A relativistic kinetic energy with a linear-plus-quartic potential in two dimensions

(a) A particle in two dimensions has H = √(p² + M²) + V with M = 1/2 and V = 4r⁴ + 2r (ħ = c = 1). Enclose its lowest energy E₀ with angular momentum ℓ = 1.
(b) As in (a), with ℓ = 2.
(c) As in (a), with ℓ = 3.

Bounds are rounded outwards (lower ones down, upper ones up). Gaps and percentages come from the rounded numbers as printed.

(a) Writing ψ = re^(iθ)f(r) makes f a radial function in 4 dimensions, on which |p| acts as it does there. As e^(−t|p|) preserves positivity, Barta's |p| ≥ (|p|φ)/φ holds for φ > 0. On the Poisson kernel b(b² + r²)^(−5/2), and on its integral over b, |p| acts as −∂/∂b. By Cauchy–Schwarz, √(p² + M²) ≥ k|p| + M√(1 − k²) for 0 ≤ k ≤ 1.

φ = (4/9 + r²)^(−3/2) gives |p| ≥ 2/(4/9 + r²). With k = 24/25 and U = V + (24/25)(2/(4/9 + r²)),
  (9r² + 4)(U − 4) = 36r⁶ + 16r⁴ + 18r³ − 36r² + 8r + 32/25 = (r − 1/2)²(36r⁴ + 36r³ + 43r² + 52r + 5) + r²/4 + 3/100 ≥ 0
so E₀ ≥ 4 + 7/50 = 207/50 = 4.14.

φ = (49/64 + r²)^(−5/2) gives |p| ≥ (7/2 − 8r²/7)/(49/64 + r²). With k = 24/25 and U = V + (24/25)((7/2 − 8r²/7)/(49/64 + r²)),
  (64r² + 49)(U − 171/40) = 256r⁶ + 196r⁴ + 128r³ − 60168r²/175 + 98r + 1113/200 = r(r − 1/2)²(256r³ + 256r² + 388r + 452) + (3750/371)(r − 371/500)² + 9971r²/9275 ≥ 0
so E₀ ≥ 171/40 + 7/50 = 883/200 > 4.41.

Upper bound. The state f = e^(−a²r²/2) has ⟨H⟩ ≤ √(2a² + 1/4) + 24/a⁴ + 3√π/(2a), by concavity of the root. That is least near a = 2.50, and a = 5/2 gives E₀ ≤ √51/2 + 384/625 + 3√π/5 < 5.25.

So 4.41 ≤ E₀ ≤ 5.25, a gap of 19% of the height above M + min V (4.54). Numerically (uncertified) E₀ ≈ 5.042. On the same scale the lower bounds 4.14 and 4.41 miss it by 20% and 14%, and the upper by 4.6%.

(b) Writing ψ = r²e^(2iθ)f(r) makes f a radial function in 6 dimensions, on which |p| acts as it does there. On the Poisson kernel b(b² + r²)^(−7/2), and on its integral over b, |p| acts as −∂/∂b.

φ = (9/16 + r²)^(−5/2) gives |p| ≥ (15/4)/(9/16 + r²). With k = 24/25 and U = V + (24/25)((15/4)/(9/16 + r²)),
  (16r² + 9)(U − 67/12) = 64r⁶ + 36r⁴ + 32r³ − 268r²/3 + 18r + 147/20 = (r − 7/12)²(64r⁴ + 224r³/3 + 304r²/3 + 3370r/27 + 108/5) + 82r²/405 + 7079r/9720 ≥ 0
so E₀ ≥ 67/12 + 7/50 = 1717/300 > 5.72.

φ = (9/16 + r²)^(−7/2) gives |p| ≥ (9/2 − 4r²/3)/(9/16 + r²). With k = 24/25 and U = V + (24/25)((9/2 − 4r²/3)/(9/16 + r²)),
  (16r² + 9)(U − 29/5) = 64r⁶ + 36r⁴ + 32r³ − 2832r²/25 + 18r + 423/25 = (r − 2/3)²(64r⁴ + 256r³/3 + 364r²/3 + 15471r/100 + 3807/100) + 3083r³/2700 + 2711r²/2700 ≥ 0
so E₀ ≥ 29/5 + 7/50 = 297/50 = 5.94.

Upper bound. The state f = e^(−a²r²/2) has ⟨H⟩ ≤ √(3a² + 1/4) + 48/a⁴ + 15√π/(8a), by concavity of the root. That is least near a = 2.73, and a = 8/3 gives E₀ ≤ √777/6 + 243/256 + 45√π/64 < 6.85.

So 5.94 ≤ E₀ ≤ 6.85, a gap of 15% of the height above M + min V (6.15). Numerically (uncertified) E₀ ≈ 6.646. On the same scale the lower bounds 5.72 and 5.94 miss it by 15% and 11%, and the upper by 3.3%.

(c) Writing ψ = r³e^(3iθ)f(r) makes f a radial function in 8 dimensions, on which |p| acts as it does there. On the Poisson kernel b(b² + r²)^(−9/2), and on its integral over b, |p| acts as −∂/∂b.

φ = (4/9 + r²)^(−7/2) gives |p| ≥ (14/3)/(4/9 + r²). With k = 24/25 and U = V + (24/25)((14/3)/(4/9 + r²)),
  (9r² + 4)(U − 71/10) = 36r⁶ + 16r⁴ + 18r³ − 639r²/10 + 8r + 298/25 = r(r − 2/3)²(36r³ + 48r² + 64r + 82) + (1529/90)(r − 1280/1529)² + 4778/344025 ≥ 0
so E₀ ≥ 71/10 + 7/50 = 181/25 = 7.24.

φ = (16/25 + r²)^(−9/2) gives |p| ≥ (32/5 − 5r²/4)/(16/25 + r²). With k = 24/25 and U = V + (24/25)((32/5 − 5r²/4)/(16/25 + r²)),
  (25r² + 16)(U − 29/4) = 100r⁶ + 64r⁴ + 50r³ − 845r²/4 + 32r + 188/5 = (r − 7/10)²(100r⁴ + 140r³ + 211r² + 1384r/5 + 1797/25) + (r − 3/2)² + 161/1250 ≥ 0
so E₀ ≥ 29/4 + 7/50 = 739/100 = 7.39.

Upper bound. The state f = e^(−a²r²/2) has ⟨H⟩ ≤ √(4a² + 1/4) + 80/a⁴ + 35√π/(16a), by concavity of the root. That is least near a = 2.91, and a = 3 gives E₀ ≤ √145/2 + 80/81 + 35√π/48 < 8.31.

So 7.39 ≤ E₀ ≤ 8.31, a gap of 12% of the height above M + min V (7.61). Numerically (uncertified) E₀ ≈ 8.111. On the same scale the lower bounds 7.24 and 7.39 miss it by 11% and 9.5%, and the upper by 2.6%.